Lower bounds from smaller clusters, for charges (+2, +1, −1, −2, −1) of masses (∞, 10, 1.5, 1.5, 1)

Five point charges move in continuous three-dimensional space, with H = Σ pᵢ²/2mᵢ + Σᵢ<ⱼ qᵢqⱼ/rᵢⱼ and ħ = 1. Particles 1 to 5 have charges +2, +1, −1, −2, −1 and masses ∞, 10, 1.5, 1.5, 1. E is the bottom of the spectrum. Labels such as 13 name groups of particles. Bound E by splitting H.

Bounds are rounded outwards (lower ones down, upper ones up), with each ν in the sums over pairs rounded down. Gaps, and percentages of them, come from the printed numbers.

If H is split into pieces, E is at least the sum of their ground energies. An attraction −g/r with kinetic energy νk²/2, where the momentum k is conjugate to the separation, has the ground energy −g²/(2ν). An isolated pair has ν = 1/mᵢ + 1/mⱼ:
attracting pairs | g | ν | energy alone
13 | 2 | 2/3 | −3
14 | 4 | 2/3 | −12
15 | 2 | 1 | −2
23 | 1 | 23/30 | −15/23
24 | 2 | 23/30 | −60/23
25 | 1 | 1.1 | −5/11

Drop the repulsions (12, 34, 35, 45) and divide each particle's kinetic energy equally among its attractions. Rounded down, the pairs get ν₁₃ = ν₁₄ = 1/3; ν₁₅ = 0.5; ν₂₃ = ν₂₄ = 11/30; ν₂₅ = 8/15, so E ≥ −½[4/(1/3) + 16/(1/3) + 4/0.5 + 1/(11/30) + 4/(11/30) + 1/(8/15)] ≥ −41.756. Better, particle 2 gives all to 24; 3 gives 0.67 to 13 and 0.33 to 23; 4 gives 0.77 to 14 and 0.23 to 24; 5 gives 0.67 to 15 and 0.33 to 25. Then ν₁₃ = 0.4466; ν₁₄ = 0.5133; ν₁₅ = 0.67; ν₂₃ = 0.22; ν₂₄ = 0.2533; ν₂₅ = 0.33, and E ≥ −½[4/0.4466 + 16/0.5133 + 4/0.67 + 1/0.22 + 4/0.2533 + 1/0.33] ≥ −34.733.

Any combination Σcₙpₙ with cⱼ − cᵢ = 1 (and c₁ = 0) is conjugate to the separation of i and j. A semidefinite program picks
k₁₃ = 0.052p₂ + p₃ + 0.01p₄ + 0.012p₅, ν₁₃ = 0.489
k₁₄ = 0.15p₂ + 0.031p₃ + p₄ + 0.03p₅, ν₁₄ = 0.56
k₁₅ = 0.024p₂ + 0.006p₃ + 0.005p₄ + p₅, ν₁₅ = 0.701
k₂₃ = −0.194p₂ + 0.806p₃ − 0.033p₄ − 0.032p₅, ν₂₃ = 0.265
k₂₄ = −0.453p₂ − 0.081p₃ + 0.547p₄ − 0.078p₅, ν₂₄ = 0.349
k₂₅ = −0.103p₂ − 0.018p₃ − 0.018p₄ + 0.897p₅, ν₂₅ = 0.365
To three decimals, Σνk² is 0.1p₂² + 0.664p₃² + 0.665p₄² + 0.998p₅², and twice the kinetic energy is 0.1p₂² + 0.667p₃² + 0.667p₄² + p₅². Unrounded, the latter minus the former is positive semidefinite. So E ≥ −½[4/0.489 + 16/0.56 + 4/0.701 + 1/0.265 + 4/0.349 + 1/0.365] ≥ −30.217.

A triple can also keep part of a repulsion. Each takes a positive part of the kinetic form, which fixes its three ν (rounded here, with their shares of the isolated values; the rest of each is spent in triples that lack that pair). Its energy is at least inf (hφ)/φ for its Hamiltonian h and any φ > 0 (Barta). Here log φ is a polynomial of 255 terms in compactified distances, and Bernstein expansions verify the infimum. With optimized shares:
134: potential −2/r₁₃ − 1.44/r₁₄ + 1.92/r₃₄, with ν₁₃ = 0.4383 (66%), ν₁₄ = 0.2291 (34%), ν₃₄ = 0.5524 (41%). Its pair 13 alone would have −4.563, and the triple is above −4.6033.
145: potential −1/r₁₄ − 2/r₁₅ + 1.94/r₄₅, with ν₁₄ = 0.1661 (25%), ν₁₅ = 0.6643 (66%), ν₄₅ = 0.7147 (43%). Its pair 14 alone would have −3.010, and the triple is above −3.0282.
234: potential −0.1/r₂₃ − 0.06/r₂₄ + 0.08/r₃₄, with ν₂₃ = 0.03963 (5.2%), ν₂₄ = 0.01755 (2.3%), ν₃₄ = 0.00756 (0.57%). Its pair 23 alone would have −0.1262, and the triple is above −0.1276.
235: potential −0.9/r₂₃ − 0.94/r₂₅ + 1/r₃₅, with ν₂₃ = 0.3860 (50%), ν₂₅ = 0.4210 (38%), ν₃₅ = 0.3678 (22%). Its pair 23 alone would have −1.049, and the triple is above −1.0626.
245: potential −0.02/r₂₄ − 0.06/r₂₅ + 0.06/r₄₅, with ν₂₄ = 0.004721 (0.62%), ν₂₅ = 0.042488 (3.9%), ν₄₅ = 0.018883 (1.1%). Its pair 25 alone would have −0.0424, and the triple is above −0.0430.
124: potential −1.56/r₁₄ − 1.92/r₂₄ + 2/r₁₂, with ν₁₄ = 0.2705 (41%), ν₂₄ = 0.4498 (59%), ν₁₂ = 0.0336 (34%). Its pair 14 alone would have −4.498, and the triple is above −4.5946.
No attraction goes to 135, 123 or 125. So E ≥ −4.6033 − 3.0282 − 0.1276 − 1.0626 − 0.0430 − 4.5946 ≥ −13.460.

From above, 300 correlated Gaussians give E ≤ −12.665, in ball arithmetic. Relative to that energy:
pieces | E ≥ | gap | seconds
pairs, equal shares | −41.756 | 230% | –
pairs, tuned shares | −34.733 | 174% | –
pairs, mixed momenta | −30.217 | 139% | 0.04
triples | −13.460 | 6.3% | 130
Thus −13.460 ≤ E ≤ −12.665, from the row for triples. Triples close 95% of the gap that pairs leave.

The rest is uncertified. The triples' own trial energies add up to −13.363, so up to about 12% of their gap comes from bounding them, and the rest from the splitting. With the repulsions dropped, the best triples would give about −29.1. In the Gaussian state the repulsion is 1.92 (12), 1.65 (34), 0.00696 (35) and 0.0139 (45), or 20% of the pairs' gap of 17.552. Each triple's mean in that state exceeds its bound. The last column is the loss, relative to |E|, of the best splitting without that triple and its copies.
triple | mean | excess, over all copies | loss without it
134 | −4.3304 | 0.2729 | 25%
145 | −2.9904 | 0.0378 | 18%
234 | −0.0763 | 0.0513 | under 0.5%
235 | −0.8349 | 0.2277 | 6.1%
245 | −0.0141 | 0.0289 | under 0.5%
124 | −4.4190 | 0.1756 | 53%

The relaxations' optimal ⟨1/r⟩, beside the Gaussian state's:
pairs | coupling | pairs' optimum | triples' optimum | Gaussians
12 | +2 | dropped | 1.7 | 0.958
13 | −2 | 4.09 | 1.6 | 0.879
14 | −4 | 7.14 | 5.2 | 5.96
15 | −2 | 2.85 | 0.41 | 0.00696
23 | −1 | 3.77 | 1.8 | 1.33
24 | −2 | 5.73 | 2.3 | 0.990
25 | −1 | 2.74 | 0.60 | 0.00696
34 | +2 | dropped | 0.83 | 0.824
35 | +1 | dropped | 0.11 | 0.00696
45 | +2 | dropped | not resolved | 0.00696